Certified correlations of a spin-½ Heisenberg strip with three sites and six squares per cell

Each cell n ∈ ℤ has spins aₙ, bₙ and cₙ of length ½ (ħ = 1), and

H = Σₙ [aₙ·bₙ + aₙ·cₙ + aₙ·aₙ₊₁ + bₙ·bₙ₊₁ + bₙ·cₙ₊₁ + cₙ·bₙ₊₁].

Bound the mean of O = bₙ·cₙ₊₁, averaged over n, in every ground state, and then other correlations.

Bounds are rounded outwards (lower ones down, upper ones up). Widths come from the printed bounds.

The spectrum of O runs from −0.75 to 0.25. A matrix-product state of bond dimension χ = 48 has energy at most U = −2.0459 per cell. A ground state of H is a trial state for H + tΣₙO, so if that operator's energy is at least L(t), then t⟨O⟩ ≥ L(t) − U.

For t = 2, that operator is the sum of the translates of

K = 0.9 a₂·b₂ + 0.1 a₃·b₃ + 0.2 a₂·c₂ + 0.8 a₃·c₃ + a₂·a₃ + b₂·b₃ + 3 b₂·c₃ + 1.1 c₁·b₂ − 0.1 c₂·b₃.

The sectors of K begin at −3.407 for total spin ½, −3.4133 for 3/2, −2.220 for 5/2 and 2 for 7/2. So ⟨O⟩ ≥ (−3.414 + 2.0459)/2 ≥ −0.685.

For t = −2, take

K = 0.55 a₁·b₁ + 0.45 a₂·b₂ + 0.25 a₁·c₁ + 0.75 a₂·c₂ + a₁·a₂ + b₁·b₂ − b₁·c₂ + c₁·b₂.

The sectors of K begin at −2.068 for total spin 0, −2.069 for 1, −0.830 for 2 and 1 for 3. So ⟨O⟩ ≤ (−2.069 + 2.0459)/(−2) ≤ 0.012.

Averaged over translations, any state's density matrix on the consecutive sites a₁, b₁, c₁, a₂, b₂, c₂, a₃, b₃, c₃, a₄, b₄ (written a₁…b₄) has equal marginals on its first and last eight spins. Minimizing the energy over all such matrices, at round values of t picked with hindsight from the optimization below, gives:

t | L(t) | ⟨O⟩
−2 | −1.740 | ≤ −0.152
−1 | −1.847 | ≤ −0.198
−0.5 | −1.969 | ≤ −0.153
0.5 | −2.336 | ≥ −0.581
1 | −2.576 | ≥ −0.531
2 | −3.143 | ≥ −0.549

With t optimized for each side, and shown rounded, the interval closes as follows. Each row rests on separate certificates, which are not printed. At infinite t, H drops out, which leaves a bound on O alone, such as an end of its spectrum. Widths are fractions of the operator's spectral range.

best cluster tried of each length, by L(0) | L(0) | best t (lower, upper) | ⟨O⟩ | width | time
a₁…c₂ | −2.666 | ∞, −1.661 | −0.75 to −0.061 | 69% | 0.04 s
c₁…c₃ | −2.335 | 2.52, −1.49 | −0.657 to −0.084 | 57% | 0.05 s
b₁…c₃ | −2.220 | 1.82, −1.25 | −0.642 to −0.129 | 51% | 0.09 s
b₁…a₄ | −2.146 | 1.23, −1.076 | −0.541 to −0.184 | 36% | 0.2 s
a₁…a₄ | −2.132 | 1.13, −0.99 | −0.531 to −0.197 | 33% | 0.7 s
a₁…b₄ | −2.132 | 1.13, −1.0 | −0.529 to −0.199 | 33% | 2 s

Without any U, a₁…b₄ allows −0.75 to 0.25; with U = −1.49999 (χ = 1), −0.733 to 0.103; with U = −1.742 (χ = 2), −0.681 to −0.001; with U = −1.964 (χ = 4), −0.587 to −0.130; with U = −2.027 (χ = 8), −0.545 to −0.181.

The same method bounds other means. The last two columns, from the density matrix that gives L(0) and from the trial state, are uncertified.

operator | spectral range | proved on a₁…b₄ | width | at L(0) | trial state
aₙ·bₙ | 1 | −0.469 to −0.180 | 29% | −0.329 | −0.336
aₙ·cₙ | 1 | −0.566 to −0.236 | 33% | −0.413 | −0.411
aₙ·aₙ₊₁ | 1 | −0.443 to −0.200 | 24% | −0.343 | −0.320
bₙ·bₙ₊₁ | 1 | −0.410 to −0.163 | 25% | −0.310 | −0.297
bₙ·cₙ₊₁ | 1 | −0.529 to −0.199 | 33% | −0.369 | −0.342
bₙ·cₙ | 1 | 0.140 to 0.25 | 11% | 0.234 | 0.234
cₙ·aₙ₊₁ | 1 | 0.146 to 0.25 | 10% | 0.223 | 0.213
bₙ·aₙ₊₁ | 1 | 0.152 to 0.25 | 9.8% | 0.230 | 0.220
cₙ·cₙ₊₁ | 1 | −0.375 to −0.078 | 30% | −0.247 | −0.222